Moment hierarchy for the spin-1/2 XXZ model in a field on a modulated body-centred cubic lattice, J = (1, 0.2, 0.5, 0.8), Δ = 2, h = 7

Spins 1/2 with Pauli matrices X, Y, Z sit on an infinite body-centred cubic lattice with a periodic pattern of couplings. Its 3D cell has four sites (A1 to A4), and A2(−1,0,0) is A2 shifted by (−1,0,0) cells. Each cell's 16 bonds form four symmetry classes:
class 1, J₁ = 1: A1–A2, A1–A3, A2–A4, A3–A4 (making squares)
class 2, J₂ = 0.2: A1–A2(−1,0,0), A1–A3(−1,0,0), A2–A4(1,0,0), A3–A4(1,0,0) (making squares)
class 3, J₃ = 0.5: A1–A2(−1,0,−1), A1–A3(−1,−1,0), A2–A4(1,−1,0), A3–A4(1,0,−1) (making squares)
class 4, J₄ = 0.8: A1–A2(0,0,−1), A1–A3(0,−1,0), A2–A4(0,−1,0), A3–A4(0,0,−1) (making squares)
H = Σ J (XᵢXⱼ + YᵢYⱼ + Δ ZᵢZⱼ) − h Σ Zᵢ counts each bond once, with Δ = 2 and h = 7. Bound the ground-state energy per site, e.

Bounds and proved ranges are rounded outwards (lower ends down, upper ends up), and a tiny safety margin can shift even round values. Gaps and percentages come from the printed numbers.

Let t₁, t₂, t₃, t₄ be the means of ⟨XX + YY⟩ over each class, z₁, z₂, z₃, z₄ those of ⟨ZZ⟩ over each class and m that of ⟨Z⟩ over the sites. Then e = t₁ + 0.2 t₂ + 0.5 t₃ + 0.8 t₄ + 2z₁ + 0.4 z₂ + z₃ + 1.6 z₄ − 7m. Averaged over spin rotations about z, a bond has ⟨XX⟩ = ⟨YY⟩ = t/2. Let each bond take the field 1.4 |J| from each end. One bond splits into blocks with ZZ = −1 and 1, with levels −4, 0, −0.8, 4.8 in class 1; −0.8, 0, −0.16, 0.96 in class 2; −2, 0, −0.4, 2.4 in class 3; −3.2, 0, −0.64, 3.84 in class 4. Term by term, e ≥ −4 − 0.8 − 2 − 3.2 = −10.0000.

Any state bounds e from above. These repeat a unit along the given cell vectors, perhaps with commuting or disjoint gates on top, so that interval arithmetic can evaluate them on the infinite lattice.
optimized unit | repeated by | e ≤
four unentangled spins | (1,0,0) (0,1,0) (0,0,1) | −5 + 10⁻⁶
four spins with 16 commuting gates exp(−iθSᶻSᶻ), one a bond, in local axes | (1,0,0) (0,1,0) (0,0,1) | −5.2271
one 16-site cluster | (1,0,1) (1,0,−1) (0,2,0) | −5.1628
one 16-site cluster joined by three 4-site gates | (2,0,0) (1,−1,1) (1,−1,−1) | −5.2006

The matrix ⟨P†Q⟩ over any list of operators is positive semidefinite in every state. A ground state averaged over symmetries keeps its energy, so entries can be equated under translations and 8 point operations, and many vanish or coincide by spin symmetries and time reversal. Optimizing over the remaining entries, or moments, is a semidefinite program, whose dual certificate is verified in interval arithmetic. The list is centred on A1, with 1 included, and reach is the sum of an operator's sites' distances from the centre, in bonds. For example, with A1, A2, A2(−1,0,0), A2(−1,0,−1) as sites 0 to 3, the matrix's real part includes
P \ Q | X₀ | X₁ | X₂ | iZ₀Y₂ | iZ₀Y₃
X₀ | 1 | (1/2)t₁ | (1/2)t₂ | (1/2)t₂ | (1/2)t₃
X₁ | (1/2)t₁ | 1 | ⟨X₁X₂⟩ | 0 | 0
X₂ | (1/2)t₂ | ⟨X₁X₂⟩ | 1 | −z₂ | 0
iZ₀Y₂ | (1/2)t₂ | 0 | −z₂ | 1 | ⟨Y₂Y₃⟩
iZ₀Y₃ | (1/2)t₃ | 0 | 0 | ⟨Y₂Y₃⟩ | 1

rung | operators added (how many) | moments | e ≥ | relative gap to −5.2271 | seconds
1 | X, Y, Z to reach 1 (27); H's own bond strings to reach 1 (24) | 73 | −6.3512 | 22% | <0.1
2 | X, Y, Z to reach 3 (273) | 847 | −6.1591 | 18% | 0.7
3 | other Pauli strings on bonds to reach 1 (48) | 1311 | −5.5115 | 5.4% | 1
4 | X, Y, Z to reach 4 (567) | 2681 | −5.4880 | 5.0% | 9

Starting from rung 3's −5.5115, each group of operators is either dropped or extended by one shell:
operators | e ≥ if dropped | next reach (how many) | moments | e ≥ if extended
X, Y, Z | −6.3322 | 4 (567) | 2681 | −5.4880
H's own bond strings | −5.5911 | not run | – | –
other Pauli strings on bonds | −6.1591 | not run | – | –
Dropping X, Y, Z costs most, 0.8207 or 289% of that rung's gap.

Rung 4 raises the −10.0000 found by hand to −5.4880, with a separate certificate that isn't printed. So −5.4880 ≤ e ≤ −5.2271, which is 0.2271 to 0.4880 below the unentangled state's −5. Diagonalizing 16 sites with periods (2,0,0) (0,1,1) (0,1,−1) gives an uncertified −5.2467. Minimizing and maximizing a mean under rung 3 and e ≤ −5.2271 bounds it too.
symmetry-averaged mean | rung 4, uncertified | best trial state | proved range
t₁ | −0.496 | −0.238 | −1.004 to −0.014
t₂ | −0.163 | −0.039 | −0.771 to 0.373
t₃ | −0.289 | −0.105 | not run
t₄ | −0.414 | −0.180 | not run
z₁ | −0.749 | −0.962 | not run
z₂ | −0.685 | −0.948 | not run
z₃ | −0.713 | −0.951 | not run
z₄ | −0.737 | −0.956 | not run
m | 0.117 | 0.000 | −0.006 to 0.396
XX on A1–A4 (2 steps) | 0.101 | not run | −0.298 to 0.580
XX on A1–A1(1,0,0) (2 steps) | 0.085 | not run | −0.300 to 0.543
XX on A1–A2(1,0,0) (3 steps) | −0.049 | not run | −0.494 to 0.387
XX on A1–A2(0,1,0) (3 steps) | −0.045 | not run | not run
XX on A1–A1(2,0,0) (4 steps) | 0.060 | not run | not run

At other values of h, rung 3 and a state with commuting gates, its repeating unit and angles chosen afresh for each row, give these bounds, beside some of the rung's uncertified means:
h | e ≥ | e ≤ | relative gap | m | XX on A1–A4
1 | −5.2693 | −5.2271 | 0.81% | 0.01 | 0.04
3 | −5.2950 | −5.2271 | 1.3% | 0.02 | 0.04
5 | −5.3566 | −5.2271 | 2.5% | 0.05 | 0.06
9 | −6.0178 | −5.5458 | 8.5% | 0.39 | 0.32
11 | −7.0320 | −6.7158 | 4.7% | 0.60 | 0.32
15 | −10.0001 | −9.9999 | 0.0020% | 0.95 | 0.05